Second-order bounds on the electron repulsion of methyllithium

Methyllithium, H₃CLi, has C–Li in that order along the threefold axis z, and one H in the yz plane. It has C–H = 1.11 Å, C–Li = 1.97 Å and ∠HCLi = 113°. Ĥ is the Coulomb Hamiltonian of 8 electrons (4 more are frozen) in 8 orbitals: 3a₁² 1e⁴ 4a₁² of Hartree–Fock (RHF) in cc-pVDZ, and the span of their 4 most occupied MP2 natural virtuals. Its rounded integrals define a finite-basis problem, not the continuum one. Energies are in Eh, with totals counted from E(RHF) = −47.021 Eh. The Fock levels are 3a₁ −0.818 (53% on C), 1e −0.447 (52% on C), 4a₁ −0.284 (78% on C), 5a₁ 0.579, 2e 0.655 (52% on H) and 6a₁ 0.700. Percentages are uncertified weights of orbitals on sets of like atoms and, below, of vectors in excitations i → a of the RHF determinant (only the largest are listed).

ψ is the lowest of 924 ¹A′ states (in Cs), and A is the electron repulsion, Σ1/r_ij over pairs of the 8 active electrons (in Eh). Operators are projected on these states. Enclose ⟨A⟩ in ψ with a width quadratic in the error of the trial states φ: configuration interaction truncated by excitation rank. A sharp floor under the second level may be used. Bounds are rounded outwards. Widths are taken from the printed bounds; other table entries, intermediate steps and diagnostics use unrounded values.

As exceptions, shares of the width and ratios quoted in the text come from the printed numbers. The bound s on the sine of φ's angle to ψ is rounded up.

On the ¹A′ states, verified factorizations give A₋ = 8.3 ≤ A ≤ A₊ = 19.1. The second ¹A′ level (93% 4a₁ → 2e), rounded down, is β = 0.494. A verified Cholesky factorization of Ĥ − β plus a rank-one term proves that only ψ lies below it (this step needs the whole matrix, and is not timed below). Let E and a be the means in φ, r = (Ĥ − E)φ, σ = ‖r‖ and f = (A − a)φ. By Temple and Eckart, the sine of φ's angle to ψ is at most s = σ/√(σ² + (β − E)²).

For x ⊥ φ, subtracting [Ĥ, |x⟩⟨φ| − |φ⟩⟨x|] from A leaves ⟨A⟩ unchanged since ψ is an eigenstate (the hypervirial theorem). In φ, the mean becomes a′ = a − 2⟨r, x⟩ and the spread ρ = ‖f − Kx‖, where K is Ĥ − E projected off φ. Splitting ψ along and across φ then puts ⟨A⟩ between a′ ∓ 2sρ + s²(A∓ − a′ ∓ 2σ‖x‖), and solving Kx ≈ f removes the term linear in s.

CISDTQ5 has E = −0.0830 and σ = 0.01697, so s = 0.01697/√(0.01697² + 0.5770²) < 0.0295. It has a = 11.60701, ‖f‖ = 1.405 and ⟨r, f⟩ = 0.000190. On f, K has mean 1.0885 and root mean square 1.1294, so the best multiple is x = (1.0885/1.1294²) f = 0.853 f, with ρ = 1.405×√(1 − (1.0885/1.1294)²) ≈ 0.375. With x minimizing ρ among m vectors f, Kf, …:
m | ms | ρ | ‖x‖ | a′ | 2sρ | lower | upper
0 | – | 1.40 | 0 | 11.60701 | 0.0826 | 11.52 | 11.70
1 | 5 | 0.375 | 1.20 | 11.60668 | 0.0220 | 11.581 | 11.636
2 | 13 | 0.195 | 1.33 | 11.60702 | 0.0115 | 11.592 | 11.626
4 | 23 | 0.0639 | 1.42 | 11.60708 | 0.00376 | 11.600 | 11.618
8 | 34 | 0.00479 | 1.44 | 11.60696 | 0.000282 | 11.6037 | 11.6138
16 | 51 | 1.90×10⁻⁵ | 1.44 | 11.60696 | 1.12×10⁻⁶ | 11.6040 | 11.6135

At m = 8 the bounds are 11.60696 − 0.000282 − 0.000865×(3.31 + 0.049) and 11.60696 + 0.000282 + 0.000865×(7.49 + 0.049). The two terms in ρ are then 5.6% of the width, against 92% at m = 0. The last x is 55% 4a₁ → 5a₁, 24% 1e → 2e and 7.4% 3a₁ → 6a₁, and its largest contributions to a′ − a are −3.7×10⁻⁵ (3a₁² 1e² 4a₁² → 5a₁² 2e² 6a₁²), 1.4×10⁻⁵ (1e⁴ 4a₁² → 5a₁² 2e⁴) and 1.0×10⁻⁵ (3a₁ 1e⁴ 4a₁ → 5a₁ 2e⁴ 6a₁).

Diagonalization gives 11.60696, from which these errors are counted. Each row uses the first m within 15% of its best width, and the last column divides its width by 0.130, the distance from RHF's 11.737 to the uncertified true 11.607 (A₋ or A₊ marks a bound no better than that):
φ | dimension | σ | s | error of a | of the last a′ | width at m = 0 | m used | lower | upper | relative width
RHF | 1 | 0.391 | 0.621 | 0.13 | −0.013 | 8.5 | 4 | 9.5 | 15.3 | 45
CISD | 87 | 0.113 | 0.193 | 0.022 | −0.0011 | 1.6 | 8 | 11.46 | 11.90 | 3.4
CISDT | 299 | 0.108 | 0.186 | 0.0066 | −2.3×10⁻⁵ | 1.6 | 8 | 11.47 | 11.88 | 3.2
CISDTQ | 625 | 0.0214 | 0.0371 | 0.0016 | −4.4×10⁻⁵ | 0.24 | 8 | 11.601 | 11.618 | 0.13
CISDTQ5 | 837 | 0.0170 | 0.0295 | 4.8×10⁻⁵ | −8.9×10⁻⁷ | 0.18 | 8 | 11.6037 | 11.6138 | 0.078
CISDTQ56 | 913 | 0.00265 | 0.00459 | 3.4×10⁻⁵ | −4.0×10⁻⁷ | 0.027 | 16 | 11.60688 | 11.60712 | 0.0018

From CISD to CISDTQ56, s falls 42-fold, the plain width 59-fold and the corrected one 1800-fold. The RHF value, 11.736685, is first excluded by CISDTQ, and CISDTQ56 proves that correlation in this space lowers ⟨A⟩ by 0.12956 to 0.12981 Eh.

Changing C–Li from 1.97 Å, with new orbitals, CISDTQ56 gives:
C–Li | RHF | range | s | m | ρ | a′ | lower | upper
1.70 Å | 11.89 | [8.6, 19.1] | 0.0039 | 16 | 3.0×10⁻⁶ | 11.75953 | 11.75948 | 11.75964
2.30 Å | 11.57 | [8, 19] | 0.0062 | 16 | 2.0×10⁻⁵ | 11.43642 | 11.43628 | 11.43671
2.70 Å | 11.4 | [7.7, 18.8] | 0.0084 | 16 | 2.5×10⁻⁵ | 11.24519 | 11.24494 | 11.24573
3.20 Å | 11.23 | [7.4, 18.5] | 0.012 | 16 | 9.9×10⁻⁵ | 11.0133 | 11.0128 | 11.0143

So ⟨A⟩ falls at each step from 1.70 Å to 3.20 Å.